Spin conditions in density-matrix bounds: CH₃P, (6e, 5o)

The model geometry, chosen for the triplet, is C3v, with these bond lengths in Å: C–P 1.85; each C–H 1.10. Angle: H1–C–H2 108°. H is the Coulomb Hamiltonian of 6 electrons in the 5 natural orbitals of a CASSCF/def2-SVP solution, averaged equally over ³A″ and ¹A″, with 9 inner orbitals (7 a′, 2 a″) kept full. This finite model is defined by its integrals in double precision, and its lower bounds say nothing about the continuum.

Orbitals (Cs labels; main atomic weights):
1 (a′): P 3s
2 (a′): σ(C–P); P 3p 47%, C 2p 42%
3 (a′), 4 (a″): P 3p
5 (a′): σ*(C–P); P 3p 47%, C 2p 28%

The determinant Φ with occupations |22110⟩ and unpaired spins up lies at −380.1794 hartree. E is H's lowest triplet eigenvalue, in millihartree (mEh) from there, and −E will be called the correlation energy. How much does each way of imposing the spin tighten the lower bound, and can the bounds order the triplet and the singlet of this H?

Energy bounds are rounded outwards (lower ones down, upper ones up). The gaps and percentages that follow come from the printed numbers, and are rounded up where marked ≤.

⟨H⟩ is linear in the one- and two-electron density matrices (the moments), so its minimum under conditions that every state obeys is a lower bound, here certified in interval arithmetic. The minimizing moments are called the optimum. With annihilators a, occupations n = a†a and their total N, ⟨B†B⟩ ≥ 0 for any linear combination B of monomials aa (D), a†a† (Q) or a†a (G). For aaa (T1) or a†aa (T2), the three-electron terms cancel in ⟨B†B + BB†⟩ ≥ 0. T2′ is ⟨B†B + CC†⟩ ≥ 0, where C is of type a†aa and B adds single annihilators to it.

Full CI (24 ³A″ functions) gives a state Ψ with the leading weights |22110⟩ 0.983, |20112⟩ 0.011, |12111⟩ 0.0034, |21111⟩ 0.0015, |02112⟩ 0.00065 and occupations 1.995, 1.976, 1.000, 1.000, 0.029. Ψ proves E ≤ −18.892 and is numerically exact, so a lower bound's gap to that is its own slack. The lowest singlet (¹A″, led by |22110⟩ 0.988, |20112⟩ 0.011) is at most 31.358 and the lowest quintet (⁵A″, led by |21111⟩ 0.865, |12111⟩ 0.130) is at most 382.1.

With only ⟨X(N − 6)⟩ = 0, for X = 1 or a†a, every spin is admitted. ⟨X(S_z − 1)⟩ = 0 admits every S ≥ 1. ⟨S²⟩ = 2 on spin-averaged moments admits mixtures, such as 2/3 singlet and 1/3 quintet (2/3×0 + 1/3×6 = 2). Those trial states give 2/3×31.358 + 1/3×382.1 ≈ 148.3, which is above E, so this mixture does no harm. One can also fix ⟨S²⟩ together with any S_z of the triplet. In the top component, S_z = 1, which is Ψ's and has 4 ↑ and 2 ↓ electrons, ⟨S₋S₊⟩ = 2 − 1×2 = 0, so ⟨XS₊⟩ = 0 as well.

Lower bounds on E, with gaps over the correlation energy:
imposed | moments | DQG | DQG+T1 | DQG+T1+T2′ | seconds | ⟨S²⟩ at DQG
no spin | 118 | −22.41 (19%) | −20.215 (7.0%) | −18.902 (0.053%) | 0.04/0.06/0.3 | 1.99
S², averaged | 118 | −22.38 (18%) | −19.501 (3.2%) | −18.902 (0.053%) | 0.04/0.07/0.2 | 2.00
S_z = 1 alone | 273 | −18.893 (≤ 0.0053%) | −18.893 (≤ 0.0053%) | −18.893 (≤ 0.0053%) | 0.09/0.1/0.5 | 2.00
S², S_z = 0 | 273 | −20.746 (9.8%) | −19.236 (1.8%) | −18.893 (≤ 0.0053%) | 0.09/0.2/0.7 | 2.00
S², S_z = 1, S₊ | 273 | −18.893 (≤ 0.0053%) | −18.893 (≤ 0.0053%) | −18.893 (≤ 0.0053%) | 0.09/0.1/0.5 | 2.00

The top component closes 99.97% of the averaged DQG gap.

With averaged moments, the DQG optimum violates T1, for example on orbitals 2 [σ(C–P)], 4 [P 3p] and 5 [σ*(C–P)]. Take B₁ = a₅↑a₄↓a₂↑ and B₂ = a₅↑a₄↑a₂↓ (braces are anticommutators).
rounded mean of | averaged Ψ | DQG
{B₁†, B₁} = n₂↑n₄↓n₅↑ + (1−n₂↑)(1−n₄↓)(1−n₅↑) = 1 − n₂↑ − n₄↓ − n₅↑ + n₂↑n₄↓ + n₂↑n₅↑ + n₄↓n₅↑ | 0.0023 | −0.0004
{B₂†, B₂} = n₂↓n₄↑n₅↑ + (1−n₂↓)(1−n₄↑)(1−n₅↑) | 0.0011 | −0.0004
{B₁†, B₂} = [n₅↑ + (1−n₅↑)]a†₂↑a†₄↓a₄↑a₂↓ = a†₂↑a†₄↓a₄↑a₂↓ | −0.0003 | 0.0030
The last column's −0.0004 for B₁ is already impossible, and the cross term makes it worse. For B = B₁ − B₂, ⟨B†B + BB†⟩ = −0.0004 − 0.0004 − 2×0.0030 = −0.0068, against 0.0040 in the averaged Ψ.

With averaged moments, the DQG optimum violates T2, for example on orbitals 2 [σ(C–P)], 4 [P 3p] and 5 [σ*(C–P)]. Take B₁ = a†₄↑a₅↑a₂↑ and B₂ = a†₄↓a₅↑a₂↓.
rounded mean of | averaged Ψ | DQG
{B₁†, B₁} = n₂↑(1−n₄↑)n₅↑ + (1−n₂↑)n₄↑(1−n₅↑) = n₄↑ − n₂↑n₄↑ + n₂↑n₅↑ − n₄↑n₅↑ | 0.002 | −0.001
{B₂†, B₂} = n₂↓(1−n₄↓)n₅↑ + (1−n₂↓)n₄↓(1−n₅↑) | 0.001 | −0.001
{B₁†, B₂} = −[n₅↑ + (1−n₅↑)]a†₂↑a†₄↓a₄↑a₂↓ = −a†₂↑a†₄↓a₄↑a₂↓ | 0.000 | −0.003
The last column's −0.001 for B₁ is already impossible, and the cross term makes it worse. For B = B₁ + B₂, ⟨B†B + BB†⟩ = −0.001 − 0.001 − 2×0.003 = −0.008, against 0.003 in the averaged Ψ.

The singlet is bounded with averaged moments and ⟨S²⟩ = 0. With the top component's bounds and the two trial energies, that encloses its height above the triplet.
conditions | singlet ≥ | at least | at most
DQG | 31.126 | 31.126 − (−18.892) = 50.018 | 31.358 − (−18.893) = 50.251
DQG+T1 | 31.296 | 31.296 − (−18.892) = 50.188 | 31.358 − (−18.893) = 50.251
DQG+T1+T2′ | 31.357 | 31.357 − (−18.892) = 50.249 | 31.358 − (−18.893) = 50.251
DQG proves that the triplet is the lower of the two in these orbitals, and the last rung pins the splitting to a width of 0.002, or 0.0040% of the trial energies' difference.